Bounds on the magnetization curve of the spin-1/2 Heisenberg antiferromagnet on a 1/7-depleted body-centred cubic lattice, J = (1/2, 1, 2/3, 1)

Spins 1/2 sit on an infinite body-centred cubic lattice with 1/7 of its sites removed. Its 3D cell has six sites (A1 to A6), and A3(1,0,0) is A3 shifted by (1,0,0) cells. Each cell's 21 bonds form four symmetry classes:
class 1, J₁ = 1/2: A1–A3(1,0,0), A2–A6(−1,−1,−1), A4–A5 (making dimers)
class 2, J₂ = 1: A1–A2, A1–A4, A2–A5(0,−1,−1), A3–A5(0,0,−1), A3–A6, A4–A6(0,−1,0) (making hexagons)
class 3, J₃ = 2/3: A1–A5(1,0,0), A1–A6, A2–A3, A2–A4(0,0,−1), A3–A4(−1,0,−1), A5–A6 (making chains)
class 4, J₄ = 1: A1–A1(1,0,0), A2–A2(1,0,0), A3–A3(1,0,0), A4–A4(1,0,0), A5–A5(1,0,0), A6–A6(1,0,0) (making chains)
H = Σ J Sᵢ·Sⱼ − h Σ Sᶻᵢ counts each bond once, with ħ = 1. Bound the ground-state energy per site e at every h ≥ 0, and the field h* at which all spins become polarized.

Decimal bounds and ranges are rounded outwards (lower ends down, upper ends up). Gaps and the trial energy's size come from the rounded bounds.

Let c₁, c₂, c₃, c₄ be the mean of ⟨S·S⟩ over each class, and m that of ⟨Sᶻ⟩. Then e = (1/4)c₁ + c₂ + (2/3)c₃ + c₄ − hm. A piece with total spin T has Tᶻ ≤ T, so any rising line under its levels, plotted against T, is an operator inequality in Tᶻ. Averaged over the piece's symmetry copies, it holds for these means in any state. S₁, S₂, … are a piece's spins as listed, and a sum of spins shares its letter with its quantum number.

The bond A1–A3(1,0,0) has levels −3/4, 1/4 at T = 0, 1, so c₁ ≥ max[−3/4, 2m − 3/4].
The bond A1–A2 likewise gives c₂ ≥ max[−3/4, 2m − 3/4].
The bond A1–A5(1,0,0) likewise gives c₃ ≥ max[−3/4, 2m − 3/4].
The bond A1–A1(1,0,0) likewise gives c₄ ≥ max[−3/4, 2m − 3/4].
(a) On the seven-arm star {A1, A2, A4, A6, A1(1,0,0), A1(−1,0,0), A3(1,0,0), A5(1,0,0)}, K = S₂+…+S₈ and T = S₁+K give S₁·K = (1/2)T(T+1) − (1/2)K(K+1) − 3/8. Its lowest level for each T is −3/4, −5/4, −7/4, −9/4, 7/4 at T = 0, 1, 2, 3, 4, and Tᶻ averages to 8m. So
  c₁ + 2c₂ + 2c₃ + 2c₄ ≥ max[−9/4, 32m − 57/4].
(b) On the square {A1, A2(1,0,0), A2, A1(1,0,0)} (opposite corners first), K = S₁+S₂, L = S₃+S₄ and T = K+L give K·L = (1/2)T(T+1) − (1/2)L(L+1) − (1/2)K(K+1). Its lowest level for each T is −2, −1, 1 at T = 0, 1, 2, and Tᶻ averages to 4m. So
  2c₂ + 2c₄ ≥ max[−2, 4m − 2, 8m − 3].

Minimizing e under these, with c₁ ≤ 1/4, c₂ ≤ 1/4, c₃ ≤ 1/4, c₄ ≤ 1/4 and |m| ≤ 1/2, gives a broken line:
h | optimal c₁, c₂, c₃, c₄ | optimal m | e ≥
0 to 2/3 | 1/4, −1/4, −1/4, −3/4 | 0 | −53/48
2/3 to 4/3 | 1/4, −1/4, −1/2, −1/2 | 1/8 | −49/48 − (1/8)h
4/3 to 23/6 | −7/20, −1/4, −7/20, −7/20 | 1/5 | −221/240 − (1/5)h
23/6 to 35/6 | −1/4, −1/4, −1/4, −1/4 | 1/4 | −35/48 − (1/4)h
above 35/6 | 1/4, 1/4, 1/4, 1/4 | 1/2 | 35/48 − (1/2)h
As e is concave in h, and its slope is at least −1/2, only the corners need proof, each by a positive combination of the inequalities:
  h = 0: e = (1/12)(−c₁) + (1/3)(c₁ + 2c₂ + 2c₃ + 2c₄) + (1/3)(c₂ + c₄) ≥ −1/48 − 3/4 − 1/3 = −53/48
  h = 2/3: e = (1/12)(−c₁) + (1/3)(c₁ + 2c₂ + 2c₃ + 2c₄) + (1/3)(c₂ + c₄ − 2m) ≥ −1/48 − 3/4 − 1/3 = −53/48
  h = 4/3: e = (1/6)(c₃ − 2m) + (1/4)(c₁ + 2c₂ + 2c₃ + 2c₄) + (1/2)(c₂ + c₄ − 2m) ≥ −1/8 − 9/16 − 1/2 = −19/16
  h = 23/6: e = (1/4)(c₁ − 2m) + (2/3)(c₃ − 2m) + (c₂ + c₄ − 2m) ≥ −3/16 − 1/2 − 1 = −27/16
  h = 35/6: e = (1/4)(c₁ − 2m) + (c₂ − 2m) + (2/3)(c₃ − 2m) + (c₄ − 2m) ≥ −3/16 − 3/4 − 1/2 − 3/4 = −35/16

Trial states give upper bounds. In the cone state the spins have azimuth 0° at A1, 180° at A2, 0° at A3, 180° at A4, 0° at A5, 180° at A6, advancing by 180°, 180° and 180° per cell along the axes, and one polar angle θ. So e ≤ −(35/48) sin²θ + (35/48) cos²θ − (1/2)h cos θ, which is least at cos θ = (6/35)h, up to 1.
State 1 has all spins up: c₁ = 1/4, c₂ = 1/4, c₃ = 1/4, c₄ = 1/4 and m = 1/2, so e ≤ 35/48 − (1/2)h.

The pieces are added one at a time below. Gaps are relative to 0.729, the size of the trial energy at h = 0. The last column is what the inequalities allow once e is at most the trial energy, before that is rounded.
h | e ≥ from bonds | with (a) | with (b) | e ≤ | gap | m over its saturated value
0 | −2.188 | −1.271 | −1.105 | −0.729 (cone) | 52% | ≤ 0.50
1 | −2.188 | −1.271 | −1.146 | −0.772 (cone) | 51% | ≤ 0.59
2 | −2.188 | −1.382 | −1.321 | −0.900 (cone) | 58% | ≤ 0.68
3 | −2.188 | −1.581 | −1.521 | −1.114 (cone) | 56% | ≤ 0.76
4 | −2.188 | −1.795 | −1.730 | −1.414 (cone) | 43% | 0.18 to 0.85
5 | −2.188 | −2.009 | −1.980 | −1.800 (cone) | 25% | 0.33 to 0.93

Above h = 35/6 the lower bound equals the polarized state's energy, so h* ≤ 35/6 < 5.834. The cone is lower than that state up to h = 35/6. So h* = 35/6 exactly.